Charge transfer with six strictly correlated electrons on 9 sites of a face-centred cubic lattice

A finite lattice model has six electrons, at most two per site. With coordinates in units of 1/√2, the sites are A (2,0,0), B (1,1,0), C (1,0,1), D (0,1,1), E (2,1,1), F (1,2,1), G (0,0,2), H (1,1,2), J (2,2,2). The Coulomb pair energy 100/r is rounded to w = 100, 71, 58, 50 at squared distances r² = 1, 2, 3, 4. A pair on one site has w = 300. For 0 ≤ x ≤ 1 the mean occupations are ρ = A 0.3, B 0.7, C 1.3 − x, D 0.7, E 1, F 0.7, G x, H 1.3 − x, J x. A plan is a mixture of configurations (lists of occupied sites) with these means, and V(x) is the least mean repulsion of any plan.

The pair energies are
    A   B   C   D   E   F   G   H   J
A 300 100 100  58 100  58  50  58  50
B     300 100 100 100 100  58  71  58
C         300 100 100  71 100 100  58
D             300  71 100 100 100  58
E                 300 100  58 100 100
F                     300  58 100 100
G                         300 100  50
H                             300 100
J                                 300

Lower bounds. For a potential u on the sites, let c be the least of repulsion minus summed u over the 1554 configurations. Averaging over a plan gives V(x) ≥ c + Σ u_i ρ_i(x), a line of slope u_G + u_J − u_C − u_H. Each u below is optimal at the stated x, and a configuration that attains c is in brackets.
1. At x = 0, u = (0, 97, 297, 97, 126, 97, 0, 297, 0) has c = 1487 − 1085 = 402 (ABCFHH) and Σuρ = 1101.9 − 594x, so V ≥ 1503.9 − 594x.
2. At x = 1, u = (0, 100, 100, 100, 292, 129, 8, 142, 42) has c = 1211 − 671 = 540 (ABEFGH) and Σuρ = 836.9 − 192x, so V ≥ 1376.9 − 192x.
3. Lines 1 and 2 cross at x ≈ 0.32, where u = (0, 97, 110, 102, 297, 123, 5, 131, 26) has c = 1316 − 763 = 553 (ACDEFH) and Σuρ = 835.7 − 210x, so V ≥ 1388.7 − 210x.
4. Lines 2 and 3 cross at x ≈ 0.66, where u = (0, 100, 113, 113, 300, 134, 11, 137, 37) has c = 1211 − 695 = 516 (ADEFGH) and Σuρ = 867.9 − 202x, so V ≥ 1383.9 − 202x.

Upper bounds. At both ends, and wherever the highest line changes, a plan attains it:
x = 0: 0.3 ACDEFH + 0.3 BCCEFH + 0.3 BCDEHH + 0.1 BCDEFH costs 0.3·1316 + 0.3·1613 + 0.3·1613 + 0.1·1413 = 1503.9.
Lines 1 and 3, x = 115.2/384 = 0.3: 0.3 ACDEFH + 0.3 BCDEHJ + 0.3 BCEFGH + 0.1 BCDEFH costs 0.3·1316 + 0.3·1316 + 0.3·1316 + 0.1·1413 = 1325.7.
Lines 3 and 4, x = 4.8/8 = 0.6: 0.3 ADEFGH + 0.3 BCDEHJ + 0.3 BCEFGJ + 0.1 BCDEFH costs 0.3·1211 + 0.3·1316 + 0.3·1211 + 0.1·1413 = 1262.7.
Lines 4 and 2, x = 7/10 = 0.7: 0.3 ADEFGH + 0.3 BCDEHJ + 0.3 BCEFGJ + 0.1 BDEFGJ costs 0.3·1211 + 0.3·1316 + 0.3·1211 + 0.1·1211 = 1242.5.
x = 1: 0.3 ADEFGJ + 0.3 BCEFGJ + 0.3 BDEGHJ + 0.1 BDEFGJ costs 0.3·1111 + 0.3·1211 + 0.3·1224 + 0.1·1211 = 1184.9.
Mixing neighbouring plans attains it in between, so V is exact throughout. Its greatest sag below its end-to-end chord is 82.5, and relative to that the largest gap was 7.4% with 2 lines and 0.54% with 3.

At a kink two potentials are optimal, so their difference stops a combination of counts n from fluctuating:
x | slope | in every optimal plan
0.3 | −594 → −210 | 171n(E) + 26n(FJ) + 5n(DG) − 166n(H) − 187n(C) = −151, and also n(C) = 1
0.6 | −210 → −202 | 8n(DFJ) + 3n(GH) − 3n(A) = 19, and also n(DFJ) = 2
0.7 | −202 → −192 | 18n(HJ) + 13n(AB) + 10n(G) + 8n(F) + 5n(E) = 54, and also n(CDF) = 2
For any bias b between −594 and −210, V(x) − bx is least at x = 0.3.